Quantum Max Cut on a graph with 10 vertices and 18 edges, with weights

On 10 qubits, hᵢⱼ = (1 − SWAPᵢⱼ)/2 projects on a singlet. Bound the top eigenvalue λ of Σ w hᵢⱼ over the 18 edges:
w = 3 on 2–6, 6–10
w = 2 on 2–5, 5–6, 6–7, 7–10
w = 1 on 1–2, 1–10, 2–3, 2–10, 3–4, 3–9, 4–5, 4–8, 5–7, 7–8, 8–9, 9–10

Bounds are rounded outwards (lower ones down, upper ones up). Percentages come from the printed bounds, and the share of λ that the matching achieves is rounded down.

Any state's score bounds λ from below. A maximum cut, {1,3,5,6,8,10} | {2,4,7,9}, misses 1–10, 5–6, 6–10, and scores 20/2 as a product state. Singlets on the matching 2–5, 3–4, 6–10, 7–8 leave 1/4 on the other edges, and score 7 + 19/4 = 11.75.

From above, a star of d edges has Σh ≤ (d+1)/2, so the positive parts of 2⟨h⟩ − 1 form a fractional matching. Its dual, yᵢ + yⱼ ≥ w with y = 3/2 on {2,6,10} and 1/2 on {3,4,5,7,8,9} (0 elsewhere), gives λ ≤ (26 + 7.5)/2 = 16.75.

Squares of Hermitian operators are nonnegative, and expand by h² = h and {hᵢⱼ, hᵢₖ} = (hᵢⱼ + hᵢₖ − hⱼₖ)/2. Images are under (2 10)(3 9)(4 8)(5 7).
  (10 − 5(h₁,₂ + h₂,₆) − 3(h₂,₃ + h₂,₅) − h₂,₁₀)² = 100 − 45(h₁,₂ + h₂,₆) − 30(h₂,₃ + h₂,₅) − 11h₂,₁₀ − 7.5(h₁,₃ + h₁,₅ + h₃,₆ + h₅,₆) − 12.5h₁,₆ − 2.5(h₁,₁₀ + h₆,₁₀) − 4.5h₃,₅ − 1.5(h₃,₁₀ + h₅,₁₀), weight 4, 2 images
  (5 − 2h₂,₃ − 3(h₃,₄ + h₃,₉))² = 25 − 10h₂,₃ − 13.5(h₃,₄ + h₃,₉) − 3(h₂,₄ + h₂,₉) − 4.5h₄,₉, weight 7, 2 images
  (2 − (h₃,₄ + h₄,₅ + h₄,₈))² = 4 − 2(h₃,₄ + h₄,₅ + h₄,₈) − 0.5(h₃,₅ + h₃,₈ + h₅,₈), weight 47, 2 images
  (6 − 2(h₂,₅ + h₅,₆) − 3(h₄,₅ + h₅,₇))² = 36 − 12(h₂,₅ + h₅,₆) − 16.5(h₄,₅ + h₅,₇) − 3(h₂,₄ + h₂,₇ + h₄,₆ + h₆,₇) − 2h₂,₆ − 4.5h₄,₇, weight 5, 2 images
  (8 − 4(h₂,₆ + h₆,₁₀) − 3(h₅,₆ + h₆,₇))² = 64 − 28(h₂,₆ + h₆,₁₀) − 22.5(h₅,₆ + h₆,₇) − 6(h₂,₅ + h₂,₇ + h₅,₁₀ + h₇,₁₀) − 8h₂,₁₀ − 4.5h₅,₇, weight 5
  (3 − 2(h₂,₅ + h₂,₆ + h₅,₆))² = 9 − 6(h₂,₅ + h₂,₆ + h₅,₆), weight 28, 2 images
  (3 − 2(h₂,₆ + h₂,₁₀ + h₆,₁₀))² = 9 − 6(h₂,₆ + h₂,₁₀ + h₆,₁₀), weight 10
The weighted sum is ≥ 0, with constant 2×4×100 + 2×7×25 + 2×47×4 + 2×5×36 + 5×64 + 2×28×9 + 10×9 = 2800. Dropping non-edges, each coefficient of −h should reach 189w:
  1–2, 1–10: 4×45 + 4×2.5 = 190
  2–3, 9–10: 4×30 + 7×10 = 190
  2–5, 7–10: 4×30 + 5×12 + 5×6 + 28×6 = 378
  2–6, 6–10: 4×45 + 4×2.5 + 5×2 + 5×28 + 28×6 + 10×6 = 568
  2–10: 2×4×11 + 5×8 + 10×6 = 188, short by 1
  3–4, 8–9: 7×13.5 + 47×2 = 188.5, short by 0.5 each
  3–9: 2×7×13.5 = 189
  4–5, 7–8: 47×2 + 5×16.5 = 176.5, short by 12.5 each
  4–8: 2×47×2 = 188, short by 1
  5–6, 6–7: 4×7.5 + 5×12 + 5×3 + 5×22.5 + 28×6 = 385.5
  5–7: 2×5×16.5 + 5×4.5 = 187.5, short by 1.5
Since h ≤ 1, λ ≤ (2800 + 29.5)/189 < 14.9709.

Diagonalization certifies 13.91377 ≤ λ ≤ 13.91378. Measured from the lower end, the stars are 20% off and these squares 7.6%. At level k of a hierarchy, a semidefinite program finds the best sum of squares of degree-k polynomials in Paulis or swaps:
  Pauli level 1 (25 moments): λ ≤ 19.3512, 39% off
  swap level 1 (351 moments): λ ≤ 14.1603, 1.8% off
  Pauli level 2 (351 moments, 0.2 s): λ ≤ 13.9763, 0.45% off
  swap level 1 plus products of two edges (1588 moments, 4 s): λ ≤ 13.91378, <0.001% off

Uncertified ⟨h⟩ at swap level 1 (in brackets, the top eigenstate), for one edge of each symmetry class: 0.60 (0.66) on 1–2, 0.48 (0.39) on 2–3, 0.47 (0.42) on 2–5, 0.66 (0.67) on 2–6, 0.16 (0.16) on 2–10, 0.67 (0.68) on 3–4, 0.72 (0.76) on 3–9, 0.65 (0.61) on 4–5, 0.64 (0.66) on 4–8, 0.33 (0.32) on 5–6, 0.68 (0.71) on 5–7. The relaxation puts 12.149 on the 36 pairs within {2…10}, where a total spin ≥ 1/2 allows (9 − 1)(9 + 3)/8 = 12. That constraint alone gives 14.0946, closing 27% of the gap.

Total spin 5 scores 0. For each lower total spin S, the top eigenvalue, and its bound from swap level 1 with ⟨hS²⟩ = S(S+1)⟨h⟩ imposed:
  S = 4, irrep [9,1], dimension 10 − 1 = 9: 6.633; bound 6.633
  S = 3, irrep [8,2], dimension 45 − 10 = 35: 9.566; bound 9.945
  S = 2, irrep [7,3], dimension 120 − 45 = 75: 11.895; bound 12.317
  S = 1, irrep [6,4], dimension 210 − 120 = 90: 13.307; bound 13.729
  S = 0, irrep [5,5], dimension 252 − 210 = 42: 13.914; bound 14.081
Only S = 0 has a bound reaching λ.

By the printed squares alone, the matching achieves 11.75/14.9709 ≥ 78.4% of λ.